# Anderson's bound from overlapping clusters, with boundary terms: 7 electrons in 5 orbitals of H₂N···Cl···H with Cl 2.14 Å from N and 1.74 Å from H5

The reacting complex H₂N···Cl···H, with Cl 2.14 Å from N and 1.74 Å from H5, in a straight line. Its heavy atoms lie in the xy plane. We keep 7 electrons in 5 atom-centred combinations of ROHF/def2-SVP orbitals of the doublet, and freeze the other 20. They are 1 = p(Cl→H5), 2 = s(H5), 3 = p(Cl), 4 = pz(Cl), 5 = p(N). Only the Coulomb integrals (pp|qq) and the larger exchange integrals (pq|pq) are kept, and the mean field of the others is included in h. Off-diagonal elements of h that are smaller than 30 millihartree are dropped.

H = Σ h_pq E_pq + ½ Σ (pq|rs) (E_pq E_rs − δ_qr E_ps), where E_pq = a†_p↑ a_q↑ + a†_p↓ a_q↓. It is defined by these rounded integrals, in units of 10 millihartree, with h_pq = h_qp and (pq|rs) = (qp|rs) = (rs|pq). Any others are zero.
h11 = −301, h22 = −208, h33 = −291, h44 = −291, h55 = −189, h12 = −17, h15 = 10
(11|11) = 59, (11|22) = 34, (11|33) = 49, (11|44) = 49, (11|55) = 25, (22|22) = 68, (22|33) = 27, (22|44) = 27, (22|55) = 15, (33|33) = 53, (33|44) = 47, (33|55) = 24, (44|44) = 53, (44|55) = 24, (55|55) = 68
(13|13) = 3, (14|14) = 3, (34|34) = 3

Proved bounds are rounded outwards, and the gaps between them come from the printed numbers. Means, estimates and other approximate numbers below are rounded one at a time, so a list of them can miss its exact total in the last digit, and one that shows as zero may just be small. The bounds and gains that are used to compare choices come from unrounded coefficients, so a proof with rounded ones can differ from them. Choices that are combined are tuned again together, so their gains do not simply add.

The aim is to bound the lowest energy E of 7 electrons from below. If H is a sum of terms H_c on small clusters, and each has the lowest level e_c, then every H_c − e_c is a sum of squares, and E ≥ Σ e_c. Let z1 = E_11 − 1 be the excess of electrons in orbital 1, S1 its spin, T12 = E_12 + E_21 a hop and P12 = (E_12² + E_21²)/2 a pair hop, and so on.

## A trial state

For an upper bound use a Gutzwiller state ψ. Start from the determinant with these molecular orbitals, given as unnormalized combinations of orbitals 1 to 5:
two electrons in each of (4, 5, 0, 0, −3), (0, 0, 1, 0, 0) and (0, 0, 0, 1, 0)
one up electron in (1, 3, 0, 0, 5)
Expand it in occupations of the original orbitals, and multiply each term by g_p for every doubly occupied p, with g = (1, 0.4, 1, 1, 0.3).
Summing exactly over its determinants gives ⟨z⟩ ≈ (0.08, −0.09, 1.00, 1.00, 0.01) and E ≤ −1130.73.

## Making H short-ranged

Choose a few clusters so that every hop and exchange integral lies in one, preferring those whose couplings are strong and share an orbital: A = {1, 2, 3}, B = {1, 2, 4}, C = {1, 2, 5} and D = {1, 3, 4}. We allow at most four clusters of three orbitals, and stop sooner if an extra one would add little in that respect.
In terms of the z, H has the constant −963.5, the linear terms −117.5 z1 − 71 z2 − 120.5 z3 − 120.5 z4 − 67 z5, and the repulsion ½ Σ J_pq z_p z_q, with J_pq = (pp|qq) − ½ (pq|pq) for p ≠ q and J_pp = (pp|pp). An exchange integral also contributes (pq|pq)(P_pq − 2 S_p·S_q). The repulsion reaches beyond the clusters, so split it into a part that fits inside them and a long-ranged part W(z) that is a sum of squares when the charges add up to zero. The more is kept inside, the less is lost with W. Tuned numerically for clusters that share each term equally, and rounded, the part inside is
0.6 z1² + 22.3 z2² + 4.3 z3² + 4.3 z4² + 25.7 z5² − 6.5 z1 z2 + 3 z1 z3 + 3 z1 z4 − 12.1 z1 z5 − 4.9 z2 z5 + 1.1 z3 z4
Exact elimination shows that the rest, W, is nonnegative for charges that add up to zero. So W(z − m) ≥ 0 for m = (0.1, −0.1, 1, 1, 0), which is near ⟨z⟩ and has the same sum as z. Dropping that square leaves W(z) − W(z − m), which has at most a constant and terms that are linear in z. Since Σ z = 2, we can also take a tuned chemical potential μ = −14.1 from every linear term and put it in the constant, which matters because the number of electrons in a cluster is not fixed. Then
H ≥ −1084.001 − 12.67 z1 − 1.19 z2 − 15.85 z3 − 15.85 z4 − 3.18 z5 + 0.6 z1² + 22.3 z2² + 4.3 z3² + 4.3 z4² + 25.7 z5² − 6.5 z1 z2 + 3 z1 z3 + 3 z1 z4 − 12.1 z1 z5 − 4.9 z2 z5 + 1.1 z3 z4 − 17 T12 − 6 S1·S3 + 3 P13 − 6 S1·S4 + 3 P14 + 10 T15 − 6 S3·S4 + 3 P34

## Equal shares

Divide each term about equally among the clusters that contain it:
HA = −3.2 z1 − 0.4 z2 − 7.9 z3 + 0.1 z1² + 7.4 z2² + 2.1 z3² − 2.2 z1 z2 − 5.7 T12 + 1.5 z1 z3 − 3 S1·S3 + 1.5 P13
HB = −3.2 z1 − 0.4 z2 − 7.9 z4 + 0.1 z1² + 7.4 z2² + 2.1 z4² − 2.2 z1 z2 − 5.7 T12 + 1.5 z1 z4 − 3 S1·S4 + 1.5 P14
HC = −3.2 z1 − 0.39 z2 − 3.18 z5 + 0.1 z1² + 7.5 z2² + 25.7 z5² − 2.1 z1 z2 − 5.6 T12 − 12.1 z1 z5 + 10 T15 − 4.9 z2 z5
HD = −3.07 z1 − 7.95 z3 − 7.95 z4 + 0.3 z1² + 2.2 z3² + 2.2 z4² + 1.5 z1 z3 − 3 S1·S3 + 1.5 P13 + 1.5 z1 z4 − 3 S1·S4 + 1.5 P14 + 1.1 z3 z4 − 6 S3·S4 + 3 P34

| cluster | lowest level, rounded down, with its three best numbers of electrons |
| --- | --- |
| A | −7.81 with 3 (doublet); −13.39 with 4 (singlet); −10.25 with 5 (doublet) |
| B | −7.81 with 3 (doublet); −13.39 with 4 (singlet); −10.25 with 5 (doublet) |
| C | −6.21 with 2 (singlet); −11.62 with 3 (doublet); −10.4 with 4 (singlet) |
| D | −10.36 with 4 (singlet); −10.4 with 5 (doublet); −10.17 with 6 (singlet) |

So E ≥ −1084.001 − 13.39 − 13.39 − 11.62 − 10.4 = −1132.801.

## Where the clusters disagree

The bound can be low because we dropped a square, or because the separate ground states of the clusters fail to fit together into one state of all the electrons. To fit, they must at least agree about the orbitals that they share. We compare seven types of operator on those orbitals: charges, squared charges, products of charges, hops, spin couplings, pair hops and hops times charges, by which we mean (z_p + z_q) T_pq. Here are the means in those ground states, for up to three operators of each type, on which they differ most.

| operator | in each cluster | in ψ |
| --- | --- | --- |
| z1 | 0.05 in A, 0.05 in B, 0.05 in C, 0.00 in D | 0.08 |
| z1² | 0.31 in A, 0.31 in B, 0.29 in C, 0.00 in D | 0.31 |
| z2² | 0.31 in A, 0.31 in B, 0.20 in C | 0.29 |
| z1 z2 | −0.31 in A, −0.31 in B, −0.19 in C | −0.27 |
| T12 | 1.84 in A, 1.84 in B, 1.25 in C | 1.73 |
| S1·S2 | −0.52 in A, −0.52 in B, −0.30 in C | −0.49 |
| P12 | 0.30 in A, 0.30 in B, 0.18 in C | 0.26 |
| z1 z3 | 0.04 in A, 0.00 in D | 0.08 |
| z1 z4 | 0.04 in B, 0.00 in D | 0.08 |

Adding x times an operator to one cluster and taking it from another leaves the sum unchanged. To first order it raises the bound by x times the difference of the means, so it should be added where its mean is larger. But that holds only until another level of a cluster becomes its lowest, which can be almost at once, as tuning μ tends to leave two levels nearly tied. So the means are only a guide. Even operators that aren't in H can be moved.

Here is the bound when some types of operator may be moved in the best way, with μ and the split of the repulsion tuned again each time (computed, not proved). With exactly equal shares it is about −1132.65, and all the types together would give about −1130.83. To find which of them matter, add them one at a time, best first. Stop at four, or once all the rest would gain less than 1 millihartree or 8% of the remaining gap to the upper bound. Besides rounding, two things can make a proof fall short of these bounds: its tuning favours small coefficients, and leaves W a safety margin.

Alone: charges, −1132.48; squared charges, −1131.84; products of charges, −1132.38; hops, −1131.85; spin couplings, −1131.90; pair hops, −1132.31; hops times charges, −1132.64. Take the squared charges.

Adding next: charges, −1131.68; products of charges, −1131.69; hops, −1130.92; spin couplings, −1130.87; pair hops, −1131.64; hops times charges, −1131.83. Take the spin couplings.

## A second bound

Tuned again for that choice, and rounded, the part inside is
−4.9 z1² + 19.7 z2² + 5.9 z3² + 5.9 z4² + 23.1 z5² − 14.7 z1 z2 + 0.4 z1 z3 + 0.4 z1 z4 − 20.2 z1 z5 − 10.1 z2 z5 + 4.4 z3 z4
Exact elimination shows that the new W is also nonnegative for charges that add up to zero. With the same m, and μ = −18.9,
H ≥ −1087.62 − 2.39 z1 + 3.91 z2 − 17.29 z3 − 17.29 z4 + 1.91 z5 − 4.9 z1² + 19.7 z2² + 5.9 z3² + 5.9 z4² + 23.1 z5² − 14.7 z1 z2 + 0.4 z1 z3 + 0.4 z1 z4 − 20.2 z1 z5 − 10.1 z2 z5 + 4.4 z3 z4 − 17 T12 − 6 S1·S3 + 3 P13 − 6 S1·S4 + 3 P14 + 10 T15 − 6 S3·S4 + 3 P34

Letting the squared charges and spin couplings move, and rounding, gives
HA = −0.6 z1 + 1.3 z2 − 8.6 z3 + 1.1 z1² + 9.4 z2² + 3 z3² − 4.9 z1 z2 − 5.7 T12 − 7.5 S1·S2 + 0.2 z1 z3 − 3 S1·S3 + 1.5 P13
HB = −0.6 z1 + 1.3 z2 − 8.6 z4 + 1.1 z1² + 9.4 z2² + 3 z4² − 4.9 z1 z2 − 5.7 T12 − 7.5 S1·S2 + 0.2 z1 z4 − 3 S1·S4 + 1.5 P14
HC = −0.6 z1 + 1.31 z2 + 1.91 z5 − 7.2 z1² + 0.9 z2² + 23.1 z5² − 4.9 z1 z2 − 5.6 T12 + 15 S1·S2 − 20.2 z1 z5 + 10 T15 − 10.1 z2 z5
HD = −0.59 z1 − 8.69 z3 − 8.69 z4 + 0.1 z1² + 2.9 z3² + 2.9 z4² + 0.2 z1 z3 − 3 S1·S3 + 1.5 P13 + 0.2 z1 z4 − 3 S1·S4 + 1.5 P14 + 4.4 z3 z4 − 6 S3·S4 + 3 P34

| cluster | lowest level, rounded down, with its three best numbers of electrons |
| --- | --- |
| A | −7.48 with 3 (doublet); −7.56 with 4 (singlet); −7.49 with 5 (doublet) |
| B | −7.48 with 3 (doublet); −7.56 with 4 (singlet); −7.49 with 5 (doublet) |
| C | −21.02 with 0 (singlet); −16.56 with 2 (singlet); −20.97 with 3 (doublet) |
| D | −7.3 with 4 (singlet); −7.18 with 5 (doublet); −7.27 with 6 (singlet) |

So E ≥ −1087.62 − 7.56 − 7.56 − 21.02 − 7.3 = −1131.06.

The lower bound is at most 0.33 below the upper bound. Evaluating each nonnegative part in ψ shows where that slack lies.

| part | slack |
| --- | --- |
| the dropped square W(z − m) | 0.00 |
| cluster A, above its lowest level | 0.05 |
| cluster B, above its lowest level | 0.05 |
| cluster C, above its lowest level | 0.09 |
| cluster D, above its lowest level | 0.14 |

## Result

So −1131.06 ≤ E ≤ −1130.73 is proved for this Hamiltonian. The window is 0.33 wide (about 3.3 millihartree). Diagonalizing in floating point gives E ≈ −1130.83, which isn't part of the proof.

# The same method for 7 electrons in 5 orbitals of H₂N···Cl···H with Cl 2.42 Å from N and 1.56 Å from H5

The reacting complex H₂N···Cl···H, with Cl 2.42 Å from N and 1.56 Å from H5, in a straight line. Its heavy atoms lie in the xy plane. We keep 7 electrons in 5 atom-centred combinations of ROHF/def2-SVP orbitals of the doublet, and freeze the other 20. They are 1 = sp(Cl→H5), 2 = s(H5), 3 = p(Cl), 4 = pz(Cl), 5 = p(N). Only the Coulomb integrals (pp|qq) and the larger exchange integrals (pq|pq) are kept, and the mean field of the others is included in h. Off-diagonal elements of h that are smaller than 30 millihartree are dropped.

H = Σ h_pq E_pq + ½ Σ (pq|rs) (E_pq E_rs − δ_qr E_ps), where E_pq = a†_p↑ a_q↑ + a†_p↓ a_q↓. It is defined by these rounded integrals, in units of 10 millihartree, with h_pq = h_qp and (pq|rs) = (qp|rs) = (rs|pq). Any others are zero.
h11 = −309, h22 = −222, h33 = −291, h44 = −291, h55 = −172, h12 = −22, h15 = 7
(11|11) = 62, (11|22) = 38, (11|33) = 50, (11|44) = 50, (11|55) = 22, (22|22) = 73, (22|33) = 30, (22|44) = 30, (22|55) = 14, (33|33) = 53, (33|44) = 47, (33|55) = 21, (44|44) = 53, (44|55) = 21, (55|55) = 68
(13|13) = 4, (14|14) = 4, (34|34) = 3

The aim is to bound the lowest energy E of 7 electrons from below.

## A trial state

For an upper bound use a Gutzwiller state ψ. Start from the determinant with these molecular orbitals, given as unnormalized combinations of orbitals 1 to 5:
two electrons in each of (9, 10, 0, 0, −3), (0, 0, 1, 0, 0) and (0, 0, 0, 1, 0)
one up electron in (1, 2, 0, 0, 10)
Expand it in occupations of the original orbitals, and multiply each term by g_p for every doubly occupied p, with g = (1, 0.5, 1, 1, 0.3).
Summing exactly over its determinants gives ⟨z⟩ ≈ (0.15, −0.15, 1.00, 1.00, 0.00) and E ≤ −1142.29.

## Making H short-ranged

Choose a few clusters so that every hop and exchange integral lies in one, preferring those whose couplings are strong and share an orbital: A = {1, 2, 3}, B = {1, 2, 4}, C = {1, 2, 5} and D = {1, 3, 4}. We allow at most four clusters of three orbitals, and stop sooner if an extra one would add little in that respect.
In terms of the z, H has the constant −967.5, the linear terms −122 z1 − 73.5 z2 − 120 z3 − 120 z4 − 60 z5, and the repulsion ½ Σ J_pq z_p z_q, with J_pq = (pp|qq) − ½ (pq|pq) for p ≠ q and J_pp = (pp|pp). An exchange integral also contributes (pq|pq)(P_pq − 2 S_p·S_q). The repulsion reaches beyond the clusters, so split it into a part that fits inside them and a long-ranged part W(z) that is a sum of squares when the charges add up to zero. Tuned numerically for clusters that share each term equally, and rounded, the part inside is
1.2 z1² + 21.2 z2² + 6.7 z3² + 6.7 z4² + 25.8 z5² − 7 z1 z2 + 5.9 z1 z3 + 5.9 z1 z4 − 15.9 z1 z5 + 2.5 z2 z3 + 2.5 z2 z4 − 9.4 z2 z5 + 5.9 z3 z4
Exact elimination shows that the rest, W, is nonnegative for charges that add up to zero. So W(z − m) ≥ 0 for m = (0.2, −0.2, 1, 1, 0), which is near ⟨z⟩ and has the same sum as z. Dropping that square leaves W(z) − W(z − m), which has at most a constant and terms that are linear in z. Since Σ z = 2, we can also take a tuned chemical potential μ = −10.1 from every linear term and put it in the constant, which matters because the number of electrons in a cluster is not fixed. Then
H ≥ −1072.744 − 24.78 z1 − 5.52 z2 − 27.78 z3 − 27.78 z4 − 5 z5 + 1.2 z1² + 21.2 z2² + 6.7 z3² + 6.7 z4² + 25.8 z5² − 7 z1 z2 + 5.9 z1 z3 + 5.9 z1 z4 − 15.9 z1 z5 + 2.5 z2 z3 + 2.5 z2 z4 − 9.4 z2 z5 + 5.9 z3 z4 − 22 T12 − 8 S1·S3 + 4 P13 − 8 S1·S4 + 4 P14 + 7 T15 − 6 S3·S4 + 3 P34

## Equal shares

Divide each term about equally among the clusters that contain it:
HA = −6.2 z1 − 1.8 z2 − 13.9 z3 + 0.3 z1² + 7.1 z2² + 3.4 z3² − 2.3 z1 z2 − 7.3 T12 + 3 z1 z3 − 4 S1·S3 + 2 P13 + 2.5 z2 z3
HB = −6.2 z1 − 1.8 z2 − 13.9 z4 + 0.3 z1² + 7.1 z2² + 3.4 z4² − 2.3 z1 z2 − 7.3 T12 + 3 z1 z4 − 4 S1·S4 + 2 P14 + 2.5 z2 z4
HC = −6.2 z1 − 1.92 z2 − 5 z5 + 0.3 z1² + 7 z2² + 25.8 z5² − 2.4 z1 z2 − 7.4 T12 − 15.9 z1 z5 + 7 T15 − 9.4 z2 z5
HD = −6.18 z1 − 13.88 z3 − 13.88 z4 + 0.3 z1² + 3.3 z3² + 3.3 z4² + 2.9 z1 z3 − 4 S1·S3 + 2 P13 + 2.9 z1 z4 − 4 S1·S4 + 2 P14 + 5.9 z3 z4 − 6 S3·S4 + 3 P34

| cluster | lowest level, rounded down, with its three best numbers of electrons |
| --- | --- |
| A | −13.12 with 3 (doublet); −21.31 with 4 (singlet); −17.11 with 5 (doublet) |
| B | −13.12 with 3 (doublet); −21.31 with 4 (singlet); −17.11 with 5 (doublet) |
| C | −12.29 with 3 (doublet); −12.2 with 4 (singlet); −7.72 with 6 (singlet) |
| D | −15.2 with 4 (singlet); −15.26 with 5 (doublet); −15.34 with 6 (singlet) |

So E ≥ −1072.744 − 21.31 − 21.31 − 12.29 − 15.34 = −1142.994.

## Where the clusters disagree

The bound can be low because we dropped a square, or because the separate ground states of the clusters fail to fit together into one state of all the electrons. Here are the means in those ground states, for up to three operators of each type, on which they differ most.

| operator | in each cluster | in ψ |
| --- | --- | --- |
| z1 | 0.13 in A, 0.13 in B, 0.14 in C, 1.00 in D | 0.15 |
| z1² | 0.36 in A, 0.36 in B, 0.37 in C, 1.00 in D | 0.36 |
| T12 | 1.89 in A, 1.89 in B, 1.82 in C | 1.86 |
| S1·S2 | −0.48 in A, −0.48 in B, −0.45 in C | −0.48 |
| z1 z3 | 0.13 in A, 1.00 in D | 0.15 |
| z1 z4 | 0.13 in B, 1.00 in D | 0.15 |

Here is the bound when some types of operator may be moved in the best way, with μ and the split of the repulsion tuned again each time (computed, not proved). With exactly equal shares it is about −1142.88, and all the types together would give about −1142.43.

Alone: charges, −1142.75; squared charges, −1142.74; products of charges, −1142.86; hops, −1142.81; spin couplings, −1142.84; pair hops, −1142.83; hops times charges, −1142.88. Take the squared charges.

Adding next: charges, −1142.62; products of charges, −1142.64; hops, −1142.56; spin couplings, −1142.52; pair hops, −1142.56; hops times charges, −1142.74. Take the spin couplings.

## A second bound

Tuned again for that choice, and rounded, the part inside is
−3.9 z1² + 18.5 z2² + 6.4 z3² + 6.4 z4² + 25.4 z5² − 14.8 z1 z2 + 1.9 z1 z3 + 1.9 z1 z4 − 21.3 z1 z5 + 0.6 z2 z3 + 0.6 z2 z4 − 12.5 z2 z5 + 5.3 z3 z4
Exact elimination shows that the new W is also nonnegative for charges that add up to zero. With the same m, and μ = −17.1,
H ≥ −1088.784 − 9.3 z1 + 5.76 z2 − 19.16 z3 − 19.16 z4 + 2.46 z5 − 3.9 z1² + 18.5 z2² + 6.4 z3² + 6.4 z4² + 25.4 z5² − 14.8 z1 z2 + 1.9 z1 z3 + 1.9 z1 z4 − 21.3 z1 z5 + 0.6 z2 z3 + 0.6 z2 z4 − 12.5 z2 z5 + 5.3 z3 z4 − 22 T12 − 8 S1·S3 + 4 P13 − 8 S1·S4 + 4 P14 + 7 T15 − 6 S3·S4 + 3 P34

Letting the squared charges and spin couplings move, and rounding, gives
HA = −2.3 z1 + 1.9 z2 − 9.6 z3 + 2 z1² + 10.8 z2² + 3.2 z3² − 4.9 z1 z2 − 7.3 T12 − 10.9 S1·S2 + 0.9 z1 z3 − 4 S1·S3 + 2 P13 + 0.6 z2 z3
HB = −2.3 z1 + 1.9 z2 − 9.6 z4 + 2 z1² + 10.8 z2² + 3.2 z4² − 4.9 z1 z2 − 7.3 T12 − 10.9 S1·S2 + 0.9 z1 z4 − 4 S1·S4 + 2 P14 + 0.6 z2 z4
HC = −2.3 z1 + 1.96 z2 + 2.46 z5 − 8.3 z1² − 3.1 z2² + 25.4 z5² − 5 z1 z2 − 7.4 T12 + 21.8 S1·S2 − 21.3 z1 z5 + 7 T15 − 12.5 z2 z5
HD = −2.4 z1 − 9.56 z3 − 9.56 z4 + 0.4 z1² + 3.2 z3² + 3.2 z4² + z1 z3 − 4 S1·S3 + 2 P13 + z1 z4 − 4 S1·S4 + 2 P14 + 5.3 z3 z4 − 6 S3·S4 + 3 P34

| cluster | lowest level, rounded down, with its three best numbers of electrons |
| --- | --- |
| A | −8.4 with 3 (doublet); −9.13 with 4 (triplet); −9.13 with 5 (doublet) |
| B | −8.4 with 3 (doublet); −9.13 with 4 (triplet); −9.13 with 5 (doublet) |
| C | −26.92 with 0 (singlet); −28.18 with 3 (doublet); −22.68 with 6 (singlet) |
| D | −7.46 with 4 (singlet); −7.42 with 5 (doublet); −7.42 with 6 (singlet) |

So E ≥ −1088.784 − 9.13 − 9.13 − 28.18 − 7.46 = −1142.684.

The lower bound is at most 0.40 below the upper bound.

| part | slack |
| --- | --- |
| the dropped square W(z − m) | 0.03 |
| cluster A, above its lowest level | 0.07 |
| cluster B, above its lowest level | 0.07 |
| cluster C, above its lowest level | 0.10 |
| cluster D, above its lowest level | 0.12 |
| rounding of the total and of the rows above | 0.01 |

Before we rounded its orbitals and factors, ψ had an energy of about −1142.39 (computed, not proved).

## Result

So, rounding outwards, −1142.69 ≤ E ≤ −1142.29 is proved for this Hamiltonian. The window is 0.40 wide (about 4.0 millihartree). Diagonalizing in floating point gives E ≈ −1142.43, which isn't part of the proof.

# The same method for 7 electrons in 5 orbitals of H₂N···Cl···H with Cl 2.93 Å from N and 1.43 Å from H5

The reacting complex H₂N···Cl···H, with Cl 2.93 Å from N and 1.43 Å from H5, in a straight line. Its heavy atoms lie in the xy plane. We keep 7 electrons in 5 atom-centred combinations of ROHF/def2-SVP orbitals of the doublet, and freeze the other 20. They are 1 = sp(Cl→H5), 2 = s(H5), 3 = p(Cl), 4 = pz(Cl), 5 = p(N). Only the Coulomb integrals (pp|qq) and the larger exchange integrals (pq|pq) are kept, and the mean field of the others is included in h. Off-diagonal elements of h that are smaller than 30 millihartree are dropped.

H = Σ h_pq E_pq + ½ Σ (pq|rs) (E_pq E_rs − δ_qr E_ps), where E_pq = a†_p↑ a_q↑ + a†_p↓ a_q↓. It is defined by these rounded integrals, in units of 10 millihartree, with h_pq = h_qp and (pq|rs) = (qp|rs) = (rs|pq). Any others are zero.
h11 = −314, h22 = −232, h33 = −290, h44 = −290, h55 = −152, h12 = −27, h15 = 3
(11|11) = 64, (11|22) = 41, (11|33) = 50, (11|44) = 50, (11|55) = 18, (22|22) = 76, (22|33) = 32, (22|44) = 32, (22|55) = 12, (33|33) = 53, (33|44) = 47, (33|55) = 18, (44|44) = 53, (44|55) = 18, (55|55) = 68
(13|13) = 4, (14|14) = 4, (34|34) = 3

The aim is to bound the lowest energy E of 7 electrons from below.

## A trial state

For an upper bound use a Gutzwiller state ψ. Start from the determinant with these molecular orbitals, given as unnormalized combinations of orbitals 1 to 5:
two electrons in each of (20, 19, 0, 0, −1), (0, 0, 1, 0, 0) and (0, 0, 0, 1, 0)
one up electron in (0, 1, 0, 0, 20)
Expand it in occupations of the original orbitals, and multiply each term by g_p for every doubly occupied p, with g = (0.95, 0.65, 1, 1, 1).
Summing exactly over its determinants gives ⟨z⟩ ≈ (0.18, −0.18, 1.00, 1.00, 0.00) and E ≤ −1150.23.

## Making H short-ranged

Choose a few clusters so that every hop and exchange integral lies in one, preferring those whose couplings are strong and share an orbital: A = {1, 2, 3}, B = {1, 2, 4}, C = {1, 2, 5} and D = {1, 3, 4}. We allow at most four clusters of three orbitals, and stop sooner if an extra one would add little in that respect.
In terms of the z, H has the constant −965.5, the linear terms −127 z1 − 77 z2 − 120 z3 − 120 z4 − 52 z5, and the repulsion ½ Σ J_pq z_p z_q, with J_pq = (pp|qq) − ½ (pq|pq) for p ≠ q and J_pp = (pp|pp). An exchange integral also contributes (pq|pq)(P_pq − 2 S_p·S_q). The repulsion reaches beyond the clusters, so split it into a part that fits inside them and a long-ranged part W(z) that is a sum of squares when the charges add up to zero. Tuned numerically for clusters that share each term equally, and rounded, the part inside is
1.4 z1² + 18.7 z2² + 7.4 z3² + 7.4 z4² + 30.9 z5² − 8.9 z1 z2 + 9.3 z1 z3 + 9.3 z1 z4 − 14 z1 z5 + 4.6 z2 z3 + 4.6 z2 z4 − 8.7 z2 z5 + 7.4 z3 z4
Exact elimination shows that the rest, W, is nonnegative for charges that add up to zero. So W(z − m) ≥ 0 for m = (0.2, −0.2, 1, 1, 0), which is near ⟨z⟩ and has the same sum as z. Dropping that square leaves W(z) − W(z − m), which has at most a constant and terms that are linear in z. Since Σ z = 2, we can also take a tuned chemical potential μ = −8.7 from every linear term and put it in the constant, which matters because the number of electrons in a cluster is not fixed. Then
H ≥ −1063.72 − 38.64 z1 − 11.24 z2 − 32.74 z3 − 32.74 z4 − 5.04 z5 + 1.4 z1² + 18.7 z2² + 7.4 z3² + 7.4 z4² + 30.9 z5² − 8.9 z1 z2 + 9.3 z1 z3 + 9.3 z1 z4 − 14 z1 z5 + 4.6 z2 z3 + 4.6 z2 z4 − 8.7 z2 z5 + 7.4 z3 z4 − 27 T12 − 8 S1·S3 + 4 P13 − 8 S1·S4 + 4 P14 + 3 T15 − 6 S3·S4 + 3 P34

## Equal shares

Divide each term about equally among the clusters that contain it:
HA = −9.7 z1 − 3.7 z2 − 16.4 z3 + 0.3 z1² + 6.2 z2² + 3.7 z3² − 3 z1 z2 − 9 T12 + 4.7 z1 z3 − 4 S1·S3 + 2 P13 + 4.6 z2 z3
HB = −9.7 z1 − 3.7 z2 − 16.4 z4 + 0.3 z1² + 6.2 z2² + 3.7 z4² − 3 z1 z2 − 9 T12 + 4.7 z1 z4 − 4 S1·S4 + 2 P14 + 4.6 z2 z4
HC = −9.7 z1 − 3.84 z2 − 5.04 z5 + 0.3 z1² + 6.3 z2² + 30.9 z5² − 2.9 z1 z2 − 9 T12 − 14 z1 z5 + 3 T15 − 8.7 z2 z5
HD = −9.54 z1 − 16.34 z3 − 16.34 z4 + 0.5 z1² + 3.7 z3² + 3.7 z4² + 4.6 z1 z3 − 4 S1·S3 + 2 P13 + 4.6 z1 z4 − 4 S1·S4 + 2 P14 + 7.4 z3 z4 − 6 S3·S4 + 3 P34

| cluster | lowest level, rounded down, with its three best numbers of electrons |
| --- | --- |
| A | −16.5 with 3 (doublet); −27.14 with 4 (singlet); −22.27 with 5 (doublet) |
| B | −16.5 with 3 (doublet); −27.14 with 4 (singlet); −22.27 with 5 (doublet) |
| C | −14.6 with 3 (doublet); −14.66 with 4 (singlet); −10.23 with 5 (doublet) |
| D | −17.73 with 4 (singlet); −17.88 with 5 (doublet); −17.72 with 6 (singlet) |

So E ≥ −1063.72 − 27.14 − 27.14 − 14.66 − 17.88 = −1150.54.

## Where the clusters disagree

The bound can be low because we dropped a square, or because the separate ground states of the clusters fail to fit together into one state of all the electrons. Here are the means in those ground states, for up to three operators of each type, on which they differ most.

| operator | in each cluster | in ψ |
| --- | --- | --- |
| z1 | 0.19 in A, 0.19 in B, 0.76 in C, 0.00 in D | 0.18 |
| z2 | −0.19 in A, −0.19 in B, 0.23 in C | −0.18 |
| z1² | 0.41 in A, 0.41 in B, 0.76 in C, 0.00 in D | 0.41 |
| z2² | 0.41 in A, 0.41 in B, 0.23 in C | 0.41 |
| z1 z2 | −0.40 in A, −0.40 in B, 0.00 in C | −0.41 |
| T12 | 1.91 in A, 1.91 in B, 0.85 in C | 1.91 |
| S1·S2 | −0.45 in A, −0.45 in B, −0.01 in C | −0.44 |
| P12 | 0.36 in A, 0.36 in B, 0.00 in C | 0.36 |
| (z1 + z2) T12 | 0.00 in A, 0.00 in B, 0.83 in C | 0.00 |
| z1 z3 | 0.19 in A, 0.00 in D | 0.18 |
| z1 z4 | 0.19 in B, 0.00 in D | 0.18 |

Here is the bound when some types of operator may be moved in the best way, with μ and the split of the repulsion tuned again each time (computed, not proved). With exactly equal shares it is about −1150.40, and all the types together would give about −1150.28.

Alone: charges, −1150.32; squared charges, −1150.38; products of charges, −1150.36; hops, −1150.39; spin couplings, −1150.39; pair hops, −1150.38; hops times charges, −1150.39. Take the charges.

## A second bound

Tuned again for that choice, and rounded, the part inside is
0.6 z1² + 22.6 z2² + 3.7 z3² + 3.7 z4² + 36.2 z5² − 5.7 z1 z2 − 10.4 z1 z5 − 0.4 z2 z5
Exact elimination shows that the new W is also nonnegative for charges that add up to zero. With the same m, and μ = −2,
H ≥ −1067.004 − 25.78 z1 − 7.82 z2 − 23.7 z3 − 23.7 z4 − 10.8 z5 + 0.6 z1² + 22.6 z2² + 3.7 z3² + 3.7 z4² + 36.2 z5² − 5.7 z1 z2 − 10.4 z1 z5 − 0.4 z2 z5 − 27 T12 − 8 S1·S3 + 4 P13 − 8 S1·S4 + 4 P14 + 3 T15 − 6 S3·S4 + 3 P34

Letting the charges move, and rounding, gives
HA = −7.9 z1 − 2 z2 − 11.8 z3 + 0.1 z1² + 7.5 z2² + 1.9 z3² − 1.9 z1 z2 − 9 T12 − 4 S1·S3 + 2 P13
HB = −7.9 z1 − 2 z2 − 11.8 z4 + 0.1 z1² + 7.5 z2² + 1.9 z4² − 1.9 z1 z2 − 9 T12 − 4 S1·S4 + 2 P14
HC = −9.8 z1 − 3.82 z2 − 10.8 z5 + 0.1 z1² + 7.6 z2² + 36.2 z5² − 1.9 z1 z2 − 9 T12 − 10.4 z1 z5 + 3 T15 − 0.4 z2 z5
HD = −0.18 z1 − 11.9 z3 − 11.9 z4 + 0.3 z1² + 1.8 z3² + 1.8 z4² − 4 S1·S3 + 2 P13 − 4 S1·S4 + 2 P14 − 6 S3·S4 + 3 P34

| cluster | lowest level, rounded down, with its three best numbers of electrons |
| --- | --- |
| A | −14.53 with 3 (doublet); −24.34 with 4 (singlet); −22.25 with 5 (doublet) |
| B | −14.53 with 3 (doublet); −24.34 with 4 (singlet); −22.25 with 5 (doublet) |
| C | −14.59 with 3 (doublet); −14.61 with 4 (singlet); −8.12 with 5 (doublet) |
| D | −20.02 with 4 (singlet); −20.2 with 5 (doublet); −20.08 with 6 (singlet) |

So E ≥ −1067.004 − 24.34 − 24.34 − 14.61 − 20.2 = −1150.494.

The lower bound is at most 0.27 below the upper bound.

| part | slack |
| --- | --- |
| the dropped square W(z − m) | 0.04 |
| cluster A, above its lowest level | 0.04 |
| cluster B, above its lowest level | 0.04 |
| cluster C, above its lowest level | 0.04 |
| cluster D, above its lowest level | 0.09 |
| rounding of the total and of the rows above | 0.02 |

## Result

So, rounding outwards, −1150.50 ≤ E ≤ −1150.23 is proved for this Hamiltonian. The window is 0.27 wide (about 2.7 millihartree). Diagonalizing in floating point gives E ≈ −1150.28, which isn't part of the proof.